Anderson's cluster bound for the three-state quantum Potts model on the infinite square lattice

Each site is bonded to its four nearest neighbours. Each site has one of three colours. A bond with equal colours has energy J, and each change of one site's colour has amplitude −h. Enclose the ground-state energy per site, e₀, for
  (a) J = −3; h = 3
  (b) J = −3; h = 4
  (c) J = −3; h = 1

Bounds are rounded outwards (lower ones down, upper ones up). Percentages come from the rounded numbers as printed.

(a) The lattice contains a star with four arms, with bonds 1–2, 1–3, 1–4, 1–5. Let K be the same model on this cluster, with J = −9; h = 10 on site 1 and 2 elsewhere. Its couplings total ΣJ = −36, Σh = 18, which is what H has for 6 sites, counting half of each bond at a site. The lattice's symmetries reach every site and every bond, so all copies of K add up to a multiple of H. Hence e₀ is at least K's lowest level divided by that number of sites.

No off-diagonal element is positive, so by Perron–Frobenius some ground state is nonnegative and has every symmetry. Up to the site permutations (2 3 4 5) and (2 3), and renaming the colours, the amplitudes (with their weights) are ψ₁ on AAAAA (3), ψ₂ on AAAAB (24), ψ₃ on AAABB (36), ψ₄ on AAABC (36), ψ₅ on AABBB (24), ψ₆ on AABBC (72), ψ₇ on ABBBB (6), ψ₈ on ABBBC (24), ψ₉ on ABBCC (18). The weight w counts the configurations that share an amplitude. K is symmetric for the squared norm Σ wψ², and ⟨K⟩ = Σ wψ(Kψ)/Σ wψ². On the amplitudes, K acts as
  (Kψ)₁ = −36ψ₁ − 16ψ₂ − 20ψ₇
  (Kψ)₂ = −2ψ₁ − 29ψ₂ − 6ψ₃ − 6ψ₄ − 10ψ₅ − 10ψ₈
  (Kψ)₃ = −4ψ₂ − 28ψ₃ − 4ψ₄ − 4ψ₅ − 4ψ₆ − 10ψ₉
  (Kψ)₄ = −4ψ₂ − 4ψ₃ − 18ψ₄ − 28ψ₆
  (Kψ)₅ = −10ψ₂ − 6ψ₃ − 9ψ₅ − 6ψ₆ − 2ψ₇ − 12ψ₈
  (Kψ)₆ = −2ψ₃ − 14ψ₄ − 2ψ₅ − 23ψ₆ − 2ψ₈ − 2ψ₉
  (Kψ)₇ = −10ψ₁ − 8ψ₅ − 10ψ₇ − 8ψ₈
  (Kψ)₈ = −10ψ₂ − 12ψ₅ − 6ψ₆ − 2ψ₇ − 6ψ₉
  (Kψ)₉ = −20ψ₃ − 8ψ₆ − 8ψ₈
For any positive ψ, the lowest level is a weighted average of the entry-by-entry ratios Kψ/ψ, as the overlap of ψ with that nonnegative ground state shows. So the least ratio is a lower bound (Barta). ψ = (89, 44, 28, 26, 25, 20, 31, 21, 18) gives Kψ = (−4528, −2238, −1424, −1316, −1267, −1008, −1568, −1030, −888), so e₀ ≥ (−4528/89)/6 = −2264/267 ≥ −8.4795.

For an upper bound, give every site the unnormalized amplitudes (1, 1, 1). Two colours agree with probability 1/3, and the operator that sums all changes of a site's colour has the mean 2. With 2 bonds per site, e₀ ≤ −6·(1/3) − 3·2 = −8.

Hence −8.4795 ≤ e₀ ≤ −8, a gap of 8.0% of the trial energy's depth below the spectrum's mean (at −2).

(b) The lattice contains a star with four arms, with bonds 1–2, 1–3, 1–4, 1–5. Let K be the same model on this cluster, with J = −3; h = 4 on site 1 and 1 elsewhere. Its couplings total ΣJ = −12, Σh = 8, which is what H has for 2 sites.

Now
  (Kψ)₁ = −12ψ₁ − 8ψ₂ − 8ψ₇
  (Kψ)₂ = −ψ₁ − 10ψ₂ − 3ψ₃ − 3ψ₄ − 4ψ₅ − 4ψ₈
  (Kψ)₃ = −2ψ₂ − 10ψ₃ − 2ψ₄ − 2ψ₅ − 2ψ₆ − 4ψ₉
  (Kψ)₄ = −2ψ₂ − 2ψ₃ − 6ψ₄ − 12ψ₆
  (Kψ)₅ = −4ψ₂ − 3ψ₃ − 3ψ₅ − 3ψ₆ − ψ₇ − 5ψ₈
  (Kψ)₆ = −ψ₃ − 6ψ₄ − ψ₅ − 9ψ₆ − ψ₈ − ψ₉
  (Kψ)₇ = −4ψ₁ − 4ψ₅ − 4ψ₇ − 4ψ₈
  (Kψ)₈ = −4ψ₂ − 5ψ₅ − 3ψ₆ − ψ₇ − 3ψ₉
  (Kψ)₉ = −8ψ₃ − 4ψ₆ − 4ψ₈
ψ = (91, 59, 44, 42, 38, 34, 39, 32, 30) gives Kψ = (−1876, −1219, −906, −866, −783, −702, −800, −657, −616), so e₀ ≥ (−1219/59)/2 = −1219/118 ≥ −10.3306.

For an upper bound, give every site the unnormalized amplitudes (1, 1, 1). Two colours agree with probability 1/3, and the operator that sums all changes of a site's colour has the mean 2. With 2 bonds per site, e₀ ≤ −6·(1/3) − 4·2 = −10.

Hence −10.3306 ≤ e₀ ≤ −10, a gap of 4.1% of the trial energy's depth below the spectrum's mean (at −2).

(c) The lattice contains a square, with bonds 1–2, 1–4, 2–3, 3–4. Let K be the same model on this cluster, with J = −6; h = 1. Its couplings total ΣJ = −24, Σh = 4, which is what H has for 4 sites.

Up to the site permutations (1 2 3 4) and (1 3), and renaming the colours, the amplitudes (with their weights) are ψ₁ on AAAA (3), ψ₂ on AAAB (24), ψ₃ on AABB (12), ψ₄ on AABC (24), ψ₅ on ABAB (6), ψ₆ on ABAC (12). Now
  (Kψ)₁ = −24ψ₁ − 8ψ₂
  (Kψ)₂ = −ψ₁ − 13ψ₂ − 2ψ₃ − 2ψ₄ − ψ₅ − ψ₆
  (Kψ)₃ = −4ψ₂ − 12ψ₃ − 4ψ₄
  (Kψ)₄ = −2ψ₂ − 2ψ₃ − 8ψ₄ − 2ψ₆
  (Kψ)₅ = −4ψ₂ − 4ψ₆
  (Kψ)₆ = −2ψ₂ − 4ψ₄ − 2ψ₅
ψ = (50, 5, 2, 1, 1, 1) gives Kψ = (−1240, −123, −48, −24, −24, −16), so e₀ ≥ (−124/5)/4 = −31/5 = −6.2.

For an upper bound, give every site the unnormalized amplitudes (9, 1, 1). Two colours agree with probability 6563/6889, and the operator that sums all changes of a site's colour has the mean 38/83. With 2 bonds per site, e₀ ≤ −6·(6563/6889) − 38/83 ≤ −6.1739.

Hence −6.2 ≤ e₀ ≤ −6.1739, a gap of 0.63% of the trial energy's depth below the spectrum's mean (at −2).